The order of the low levels of LiHe³⁺ at R = 0.4 bohr

Two electrons move in the continuum around fixed nuclei: Li and He are a distance R apart, where R = 0.4. In atomic units Ĥ = h₁ + h₂ + 1/r₁₂, with h = −∇²/2 − 3/r_Li − 2/r_He. Energies omit the nuclear repulsion, 6/0.4 = 15. The point group is C∞v, of whose rotations about the z axis only multiples of 45° are used to sort the states. Levels are numbered 1¹Σ⁺, 2¹Σ⁺, … in each sector. How much of their order can be proved?

Bounds are rounded outwards (lower ones down, upper ones up). Gaps come from the printed numbers.

The states of h below −0.65 are counted by the eigenvalues above 1 of its Birman–Schwinger kernel. Expanding that in 1300 Sturmians, with a bound on the rest, shows that eigenvalue number 31 is at most 0.899, so there are only 30: 10×σ + 6×π + 3×δ + φ. Gaussian orbitals |i⟩ approximate those, and 5×σ + 3×π + δ more allow for correlation. Bounds on their residuals prove h ≥ Σ eᵢ|i⟩⟨i| − 0.65(1 − P), where P projects on all 43. These are the main ones used below, with their radius about the centre of charge, their mean inverse distance from each kind of centre (which shows where they sit) and their e:

orbital | √⟨r²⟩ | ⟨1/r_Li⟩ | ⟨1/r_He⟩ | e
1σ | 0.460 | 3.35 | 2.77 | −9.220
2σ | 0.975 | 1.50 | 1.59 | −3.505
1π | 1.16 | 1.15 | 1.12 | −2.970
3σ | 1.51 | 1.01 | 0.92 | −2.665
4σ | 2.5 | 0.62 | 0.64 | −1.490
5σ | 2.2 | 0.57 | 0.57 | −1.407
2π | 2.2 | 0.56 | 0.56 | −1.397
1δ | 2.3 | 0.54 | 0.54 | −1.373
3π | 2.8 | 0.53 | 0.52 | −1.343
6σ | 3.2 | 0.48 | 0.45 | −1.248

Without repulsion a configuration has its bare energy, the sum of its e. A state with an electron outside P is only known to lie above −9.220 − 0.65 = −9.870, a ceiling on every bound from these orbitals. Bazley's projection restores part of the repulsion: by Cauchy–Schwarz, 1/r₁₂ is at least the operator that is (Q r₁₂ Q)⁻¹ on a set Q of configurations and 0 elsewhere, so that replacement lowers every level. Here Q holds all 1849 products, and the true Ĥ in the same space gives upper bounds (26 s). Each gap is relative to the level's distance below the one-electron ion at −9.219.

level | leading configuration (uncertified) | its bare energy | lower | upper | gap
1¹Σ⁺ | (1σ)² 98% | −9.220 − 9.220 = −18.440 | −16.392 | −16.275 | 1.7%
1³Σ⁺ | 1σ 2σ 97% | −9.220 − 3.505 = −12.725 | −11.661 | −11.647 | 0.58%
2¹Σ⁺ | 1σ 2σ 92% | −9.220 − 3.505 = −12.725 | −11.426 | −11.372 | 2.5%
1³Π | 1σ 1π 97% | −9.220 − 2.970 = −12.190 | −11.250 | −11.239 | 0.54%
1¹Π | 1σ 1π 93% | −9.220 − 2.970 = −12.190 | −11.140 | −11.111 | 1.5%
2³Σ⁺ | 1σ 3σ 97% | −9.220 − 2.665 = −11.885 | −11.139 | −11.132 | 0.37%
3¹Σ⁺ | 1σ 3σ 93% | −9.220 − 2.665 = −11.885 | −11.034 | −11.008 | 1.5%
3³Σ⁺ | 1σ 4σ 90% | −9.220 − 1.490 = −10.710 | −10.222 | −10.210 | 1.2%
4¹Σ⁺ | 1σ 4σ 79% | −9.220 − 1.490 = −10.710 | −10.174 | −10.148 | 2.8%
4³Σ⁺ | 1σ 5σ 90% | −9.220 − 1.407 = −10.627 | −10.128 | −10.111 | 1.9%
5¹Σ⁺ | 1σ 5σ 90% | −9.220 − 1.407 = −10.627 | −10.126 | −10.109 | 1.9%
2³Π | 1σ 3π 52% | −9.220 − 1.343 = −10.563 | −10.123 | −10.109 | 1.6%
2¹Π | 1σ 2π 90% | −9.220 − 1.397 = −10.617 | −10.121 | −10.105 | 1.8%
3³Π | 1σ 2π 54% | −9.220 − 1.397 = −10.617 | −10.116 | −10.106 | 1.1%
1³Δ | 1σ 1δ 91% | −9.220 − 1.373 = −10.593 | −10.110 | −10.095 | 1.7%
1¹Δ | 1σ 1δ 91% | −9.220 − 1.373 = −10.593 | −10.109 | −10.094 | 1.7%
3¹Π | 1σ 3π 81% | −9.220 − 1.343 = −10.563 | −10.088 | −10.072 | 1.9%
5³Σ⁺ | 1σ 6σ 90% | −9.220 − 1.248 = −10.468 | −10.083 | −10.074 | 1.1%

The same calculation puts every other level at −10.055 or above, so exactly 5·1 + 4·2 + 5·3 + 4·6 = 52 states lie lower, counting each level's spin and spatial degeneracy. The proved order is 1¹Σ⁺ < 1³Σ⁺ < 2¹Σ⁺ < 1³Π < {1¹Π, 2³Σ⁺} < 3¹Σ⁺ < 3³Σ⁺ < 4¹Σ⁺ < {4³Σ⁺, 5¹Σ⁺, 2³Π, 2¹Π, 3³Π, 1³Δ, 1¹Δ} < {3¹Π, 5³Σ⁺}, with chains of overlapping enclosures in braces. Within braces, 4³Σ⁺ lies below 1³Δ and 1¹Δ.

Separate Temple–Lehmann bounds with correlated Gaussians narrow 1¹Σ⁺ to [−16.28187703, −16.28187284], 1³Σ⁺ to [−11.64905, −11.648696], 2¹Σ⁺ to [−11.37776, −11.37745], 1³Π to [−11.240907, −11.240694], 1¹Π to [−11.114583, −11.114294], 2³Σ⁺ to [−11.13432, −11.13411] and 3¹Σ⁺ to [−11.01150, −11.01127]. That sharpens the order to 1¹Σ⁺ < 1³Σ⁺ < 2¹Σ⁺ < 1³Π < 2³Σ⁺ < 1¹Π < 3¹Σ⁺ < 3³Σ⁺ < 4¹Σ⁺ < {4³Σ⁺, 5¹Σ⁺, 2³Π, 2¹Π, 3³Π, 1³Δ, 1¹Δ} < {3¹Π, 5³Σ⁺}. Within braces, 4³Σ⁺ lies below 1³Δ and 1¹Δ.

Where one configuration makes up at least half of both a triplet and a singlet of the same symmetry, the best of these enclosures test Hund's rule. The means are those of the pure configuration in each spin:

configuration | levels | ⟨r₁₂⟩ | ⟨1/r₁₂⟩ | singlet − triplet | lower level
1σ 2σ | 1³Σ⁺, 2¹Σ⁺ | 1.06, 0.905 | 1.13, 1.54 | [0.270936, 0.27160] | triplet
1σ 1π | 1³Π, 1¹Π | 1.19, 1.09 | 1.00, 1.21 | [0.126111, 0.126613] | triplet
1σ 3σ | 2³Σ⁺, 3¹Σ⁺ | 1.48, 1.45 | 0.789, 0.962 | [0.12261, 0.12305] | triplet
1σ 4σ | 3³Σ⁺, 4¹Σ⁺ | 2.38, 2.36 | 0.534, 0.613 | [0.036, 0.074] | triplet
1σ 5σ | 4³Σ⁺, 5¹Σ⁺ | 2.11, 2.10 | 0.562, 0.570 | [−0.015, 0.019] | undecided
1σ 3π | 2³Π, 3¹Π | 2.63, 2.62 | 0.487, 0.538 | [0.021, 0.051] | triplet
1σ 2π | 3³Π, 2¹Π | 2.13, 2.12 | 0.556, 0.563 | [−0.015, 0.011] | undecided
1σ 1δ | 1³Δ, 1¹Δ | 2.17, 2.17 | 0.541, 0.546 | [−0.014, 0.016] | undecided